Weighted clusters for the spin-1/2 Heisenberg model on the square-kagome lattice with centred squares, J = (0.4, 0.5, 1)

Spins 1/2 sit on the infinite square-kagome lattice with centred squares. Its 2D cell has seven sites (A1 to A4, B1, B2, C), and B1(0,−1) is B1 shifted by (0,−1) cells. Each cell's 16 bonds form three symmetry classes:
class 1, J₁ = 0.4: A1–B1, A1–B2, A2–B1(0,−1), A2–B2(1,0), A3–B1(0,−1), A3–B2, A4–B1, A4–B2(1,0) (making a connected net)
class 2, J₂ = 0.5: A1–A3, A1–A4, A2–A3, A2–A4 (making squares)
class 3, J₃ = 1: A1–C, A2–C, A3–C, A4–C (spokes, making four-arm stars)
H = Σ J Sᵢ·Sⱼ counts each bond once, with ħ = 1. Bound the ground-state energy per site, e.

Bounds are rounded outwards (lower ones down, upper ones up). Unless stated otherwise, gaps and percentages come from the printed numbers.

Let c₁, c₂, c₃ be the means of ⟨S·S⟩ over each class. Then e = (16/35)c₁ + (2/7)c₂ + (4/7)c₃. Adding angular momenta shows 4c₃ ≥ −3/2 on a four-arm star (C, A1, A2, A3, A4), 2c₁ + c₂ ≥ −3/4 on a triangle (A1, A3, B2) and c₂ + 2c₃ ≥ −3/4 on a triangle (A1, A4, C). Multiplying by 4/35, 8/35 and 2/35 and summing gives e ≥ −0.3858.

Any state bounds e from above. These repeat a unit along the given cell vectors, perhaps with commuting or disjoint gates on top, so that interval arithmetic can evaluate them on the infinite lattice.
optimized unit | repeated by | e ≤
seven unentangled spins | (1,0) (0,1) | −0.1871
seven spins with 16 commuting gates exp(−iθSᶻSᶻ), one a bond, in local axes | (1,0) (0,1) | −0.2778
one 14-site cluster | (1,1) (1,−1) | −0.2852
one 14-site cluster joined by three 4-site gates | (1,1) (1,−1) | −0.2936

For Anderson's cluster bound, spread one cell's total couplings, 3.2 for c₁, 2 for c₂ and 4 for c₃, over the matching terms in a cluster, to make an operator W. Averaged over its symmetry copies, ⟨W⟩ = 7e in the ground state, so e ≥ λ/7 for its lowest eigenvalue λ. The weights can be tuned, and other terms added with weights that cancel over equivalent places, since neither changes that average. These are six of 47 clusters tried with tuned weights, each the best trade-off of bound and simplicity in its size range, except III, picked as a weaker contrast:
I, a triangle with three of its five neighbours: A1, A4, C, B1, A2, A3
II, a triangle with three of its five neighbours and two further sites: A1, A4, C, B1, A2, A3, A2(0,1), A3(0,1)
III, C with its four neighbours and four further sites: C, A1, A2, A3, A4, B1, B2, B1(0,−1), B2(1,0)
IV, A1 with its five neighbours and five further sites: A1, C, A2, A3, A4, B1, B2, A3(0,1), A4(−1,0), A2(−1,0), A2(0,1)
V, A1 with its five neighbours and seven further sites: A1, C, A2, A3, A4, B1, B2, B1(0,−1), B2(1,0), A3(0,1), A4(−1,0), A2(−1,0), A2(0,1)
VI, B1 with its four neighbours and ten further sites: B1, A1, A4, A2(0,1), A3(0,1), C, C(0,1), A2, A3, A1(0,1), A4(0,1), B2, B2(1,0), B2(0,1), B2(1,1)

The table has certified lower bounds on e, with the number of free weights in brackets. The gap is from a row's best bound to the best trial state's energy, relative to that energy's magnitude, 0.2936.
cluster | sites | bonds by class | equal weights | tuned weights | added pair terms | added four-site terms | gap | seconds
I | 6 | 2+4+4 | −0.4126 | −0.3568 (3) | none free | −0.3558 (8) | 21% | 0.1
II | 8 | 4+5+4 | −0.3354 | −0.3183 (5) | none free | −0.3170 (13) | 8.0% | 0.2
III | 9 | 8+4+4 | −0.3340 | none free | none free | none free | 14% | <0.1
IV | 11 | 8+6+4 | −0.3447 | −0.3118 (7) | −0.3094 (14) | −0.3076 (115) | 4.8% | 12
V | 13 | 12+6+4 | −0.3603 | −0.3087 (9) | −0.3070 (24) | not run | 4.6% | 3
VI | 15 | 12+8+8 | −0.3395 | −0.3103 (5) | −0.3079 (8) | not run | 4.9% | 11
On V, tuned weights close 77% of the gap from −0.3603 and added pair terms 2.5%. The 8 sites of II beat the 9 of III by 0.017.

Number the sites of V from 1 to 13. Each row's terms share its weight evenly.
for | terms | equal weight | mean in a ground state of that W | tuned weight
c₁ | 1–6, 1–7 | 8/15 | −0.414 | 0.95
c₁ | 3–8, 3–9 | 8/15 | −0.414 | 0.2
c₁ | 4–7, 5–6 | 8/15 | −0.414 | 0.8
c₁ | 4–8, 5–9 | 8/15 | −0.414 | 0.23
c₁ | 6–10, 7–11 | 8/15 | 0.000 | 0.51
c₁ | 6–13, 7–12 | 8/15 | 0.000 | 0.51
c₂ | 1–4, 1–5 | 2/3 | 0.205 | 1.1
c₂ | 3–4, 3–5 | 2/3 | 0.205 | 0.69
c₂ | 10–13, 11–12 | 2/3 | −0.750 | 0.21
c₃ | 1–2 | 1 | −0.353 | 1.06
c₃ | 2–3 | 1 | −0.353 | 0.96
c₃ | 2–4, 2–5 | 2 | −0.353 | 1.98
Equal weights let c₂ be −0.750 on 10–13 but 0.205 on the equivalent 3–4. Tuning gives these two terms the weights 0.11 and 0.35, and both means become 0.019 in a mixture of the tuned W's lowest states. For total Sᶻ = 1/2, 3/2, 5/2, 7/2, 9/2, W's lowest levels are −2.1614, −2.1611, −2.1009, −1.9241, −1.2690, and no other sector goes below the least of them. With these rounded weights, interval Cholesky factorization proves W ≥ −2.1615, so e ≥ −0.3088. The table's −0.3087 comes from a separate certificate, with the weights tuned to seven decimals.

That optimum still tells apart operators that the lattice makes equivalent. Added terms equalize the sets (a) and (b) in turn, each the best of up to four tried, using five of the 15 further free weights.
set | added terms | mean just before its turn | weight
(a) | S·S on 6–7 | 0.138 | −0.128
(a) | S·S on 6–9, 7–8 | 0.194 | 0.11
(a) | S·S on 8–9 | 0.209 | 0.018
(b) | S·S on 1–8, 1–9 | −0.103 | −0.008
(b) | S·S on 3–6, 3–7 | −0.095 | 0.029
(b) | S·S on 4–6, 5–7 | −0.104 | 0.039
(b) | S·S on 4–9, 5–8 | −0.139 | −0.06
The twelve earlier weights are now 0.877, 0.236, 0.804, 0.241, 0.521, 0.521, 1.076, 0.718, 0.206, 1.046, 0.973, 1.981. With this rounding, W ≥ −2.1543, so e ≥ −0.3078, a gain of 0.001. With unrounded weights, the two steps bring 83% and 17% of the gain. The table's −0.3070 comes from a separate certificate, with all 24 free weights tuned to seven decimals.

The best lower bound is the table's entry for V with added pair terms, whose certificate isn't printed. So −0.3070 ≤ e ≤ −0.2936, which is 0.1065 to 0.1199 below the unentangled state's −0.1871. Diagonalizing 14 sites with periods (1,1) (1,−1) gives an uncertified −0.3085, which the lower bound rules out for the infinite lattice.
uncertified mean | optimum of cluster V | best trial state | difference × coefficient in e
c₁ | −0.2987 | −0.2584 | 0.0184
c₂ | 0.0165 | −0.0215 | −0.0109
c₃ | −0.3065 | −0.2964 | 0.0058
The last column adds up to 0.0133, which differs from cluster V's gap of 0.0134 owing to rounding.

Retuning cluster V, without added terms, at other values of J₂ gives these bounds, beside its uncertified means:
J₂ | e ≥ | c₁ | c₂ | c₃
−0.1 | −0.3859 | −0.35 | 0.24 | −0.37
0.1 | −0.3588 | −0.36 | 0.24 | −0.37
0.3 | −0.3321 | −0.36 | 0.23 | −0.36
0.7 | −0.3144 | −0.25 | −0.11 | −0.27
0.9 | −0.3408 | −0.17 | −0.24 | −0.24
1.3 | −0.3961 | −0.16 | −0.24 | −0.24
Used as a trial state at another J₂, the original ground state has energy e + ((4/7)c₂)(J₂ − 0.5), which can't be below that row's bound. Since e ≤ −0.2936, J₂ = 0.7 gives c₂ ≥ (−0.3144 + 0.2936)/(4/35) ≥ −0.182.